Nucleation of superconductivity in a film in a uniform magnetic field

The linearized Ginzburg–Landau operator H = −∂²/∂x² + (−i∂/∂y − A(x))² acts in the continuum strip, with ∂ψ/∂x = 0 at x = 0 and ψ = 0 at x = 3. The field B = A′ is 1 for 0 < x < 3, and A(0) = 0. Enclose E, the bottom of the spectrum.

Bounds are rounded outwards (lower ones down, upper ones up), and the least values of G and the parabolas' minima are rounded down. Gaps come from the printed numbers.

Here A = x. For ψ = e^(iky)f(x), the potential for f is (A − k)², with lowest level E(k).

From above, take f = 15 − 2x − x² on 0 < x < 3.
x | ∫f² | ∫f′² | ∫Af² | ∫A²f²
0 to 3 | 1503/5 | 84 | 2619/10 | 12069/35
The best k is ⟨A⟩ ≈ 0.87126, with energy 0.2794 + 1.1471 − 0.7591, so E ≤ 0.668.

At k = 0.7, for any continuous F, expanding ∫(f′ + Ff)² ≥ 0 bounds E(k) by the least of G = F′ − F² + (A − 0.7)².
x | F | G | least
0 to 0.25 | 0.32x | 0.81 − 1.4x + 0.8976x² | 0.516
0.25 to 0.5 | −0.05 + 0.52x | 1.0075 − 1.348x + 0.7296x² | 0.515
0.5 to 0.75 | −0.11 + 0.64x | 1.1179 − 1.2592x + 0.5904x² | 0.505
0.75 to 1 | −0.17 + 0.72x | 1.1811 − 1.1552x + 0.4816x² | 0.507
1 to 1.25 | −0.21 + 0.76x | 1.2059 − 1.0808x + 0.4224x² | 0.514
1.25 to 1.5 | −0.21 + 0.76x | 1.2059 − 1.0808x + 0.4224x² | 0.514
1.5 to 1.75 | −0.15 + 0.72x | 1.1875 − 1.184x + 0.4816x² | 0.495
1.75 to 2 | −0.01 + 0.64x | 1.1299 − 1.3872x + 0.5904x² | 0.510
2 to 2.25 | 0.39 + 0.44x | 0.7779 − 1.7432x + 0.8064x² | 0.517
2.25 to 2.5 | 1.38 | −1.4144 − 1.4x + x² | 0.498
2.5 to 2.75 | 3.48 − 0.84x | −12.4604 + 4.4464x + 0.2944x² | 0.495
2.75 to 3 | 7.55 − 2.32x | −58.8325 + 33.632x − 4.3824x² | 0.513
The boundary term has the right sign, as F(0) = 0 ≥ 0, so E(0.7) ≥ 0.495, against an uncertified estimate of 0.600.

A ranges from 0 to 3, and beyond those k the potential only rises. In between, E(k) − k² is a minimum of functions linear in k, so it's concave and lies above its chords. Fine step potentials bound E(k) at each node:
k | E(k) ≥ | parabola below E back to the last node (rounded) | its minimum
0 | 1.000 | – | –
0.6 | 0.612 | k² − 1.2467k + 1.0000 | 0.612 at 0.6
0.7 | 0.599 | k² − 1.4300k + 1.1100 | 0.599 at 0.7
0.8 | 0.600 | k² − 1.4900k + 1.1520 | 0.596 at 0.75
1.2 | 0.719 | k² − 1.7025k + 1.3220 | 0.597 at 0.85
3 | 2.985 | k² − 2.9411k + 2.8083 | 0.645 at 1.47
The weakest stretch, 0.7 to 0.8, gives E ≥ 0.596.

Finite elements at k = 0.745 give E ≤ 0.598718. Adding nodes where the bound is weakest, with each E(k) bounded to five places:
nodes | weakest k | lower | gap/max abs(B) | seconds
2 | 1.17 | −0.37 | 0.97 | 0.08
4 | 0.83 | 0.582 | 0.017 | 0.1
7 | 0.85 | 0.59795 | 7.7e-4 | 0.2
9 | 0.76 | 0.598647 | 7.1e-5 | 0.3
With 9 nodes, the parabolas stay above the unrounded upper bound outside [0.7, 0.8], so any minimizing k lies there.

At k = 0.745, ⟨x⟩ ≈ 0.74, ⟨(A − k)²⟩ ≈ 0.273 and E″ ≈ 1.3 (uncertified). The commutator bound H ≥ B ≥ 1 is false here, as it omits a boundary term.